Two bosons and an impurity in a one-dimensional trap

Two identical bosons A of mass 1 and an atom B of mass 6 move on a continuous line, each in a harmonic trap with ħ = ω = 1. Pairs repel by gδ(x − x′), with g(AA) = 1 and g(AB) = 10. E is the lowest level of odd parity of the internal motion, without the centre of mass's ½.

Bounds are rounded outwards (lower ones down, upper ones up). Gaps come from the printed numbers.

In mass-scaled coordinates this is a plane oscillator, where a pair of reduced mass μ makes a δ line of strength γ = g√μ: 1√(1/2) = 0.70711 for AA and 10√(6/7) = 9.2582 for AB. Each ordering fills a wedge of angle φ, with cos²φ = (1/2) × (6/7)/1² = 3/7 (49.107°) for AAB and cos²φ = (6/7) × (6/7)/6² = 1/49 (81.787°) for ABA. Free levels are 2, 4, 4, 6, 6, 6, 8, 8, …, and hard cores on all three pairs give 1 + 180°/49.107° in AAB, so 2 ≤ E ≤ 4.666.

In the free state with (1, 0) quanta along and across AA, √π V = 0.70711 + 2 × 9.2582 × 3/7 ≈ 8.643, so first order estimates 2 + 8.643/√π = 6.876, beyond even the hard-core value.

Weinstein weakens each line by letting it act on only n Hermite modes. With G their free resolvent, each negative eigenvalue of 1/γ + G(ε) is a level lifted above ε. Take ε = 3.12 and the mode x exp(−x²/2), which leaves 1.62 for the motion across. On one line G = Γ(−0.56)/2Γ(−0.06) = 0.1039. Between lines whose directions differ by θ, √π G = Σⱼ C(2j, j) 4⁻ʲ cos²ʲ⁻¹θ (cos²θ − 2j sin²θ)/(2j + 2 − ε):
AA and AB, θ = 49.107°: √(3/7) × [−1/1.12 − (5/14)/0.88 − (117/392)/2.88 − (135/784)/4.88 − 0.0892/6.88 + …], so the whole series gives G = −0.5388
AB and the other AB, θ = 180° − 81.787°: −√(1/49) × [−1/1.12 − (95/98)/0.88 − (573/19208)/2.88 − 0.000762/4.88 − 1.82×10⁻⁵/6.88 + …], so G = 0.1616.
On AA and the normalized sum of the AB modes (whose coupling to AA gains √2), 1/γ + G = [[1.4142 + 0.1039, −0.7620], [−0.7620, 0.1080 + 0.1039 + 0.1616]], with eigenvalues −0.0072 and 1.90. Of one free level under 3.12, none can stay, so E ≥ 3.12. At 3.17, [[1.561, −0.756], [−0.756, 0.419]] lifts zero of one, too few.

Rayleigh–Ritz with polynomials in each wedge's polar coordinates gives upper bounds. Gaps are relative to the shift from 2, about 1.19.
n | trial functions | lower | upper | gap | time
1 | 4 | 3.12 | 3.59 | 39% | 40 ms
2 | 12 | 3.1859 | 3.1926 | 0.56% | 50 ms
4 | 40 | 3.18938 | 3.18981 | 0.036% | 60 ms
8 | 84 | 3.189740 | 3.189800 | 0.0050% | 80 ms
16 | 180 | 3.1897891 | 3.1897987 | 0.00081% | 0.15 s
32 | 288 | 3.1897969 | 3.1897987 | 0.00015% | 0.56 s
So 3.1897969 ≤ E ≤ 3.1897987. Eight modes give 2.731 without AA (whose trial ⟨V⟩ is 0.369) and 2.306 without AB (whose trial ⟨V⟩ is 0.104).

The same methods enclose the other low levels of this symmetry.
level | free | bounds (lower at n = 8) | all cores hard
second | 4 | [5.12104, 5.12127] | 1 + 360°/81.787° ≈ 5.402 in ABA
third | 4 | [5.231093, 5.231099] | 3 + 180°/49.107° ≈ 6.665 in AAB
fourth | 6 | [6.674553, 6.674556] | 3 + 360°/81.787° ≈ 7.402 in ABA
fifth | 6 | [7.07173, 7.07230] | 1 + 360°/49.107° ≈ 8.331 in AAB
sixth | 6 | [7.210853, 7.210870] | 5 + 180°/49.107° ≈ 8.665 in AAB

Scaling all couplings:
g(AA), g(AB) | lower at n = 16 | upper
0.1, 1 | 2.3581264 | 2.3581268
0.5, 5 | 2.8928934 | 2.8928986
2, 20 | 3.549740 | 3.549753
10, 100 | 4.3223751 | 4.3223795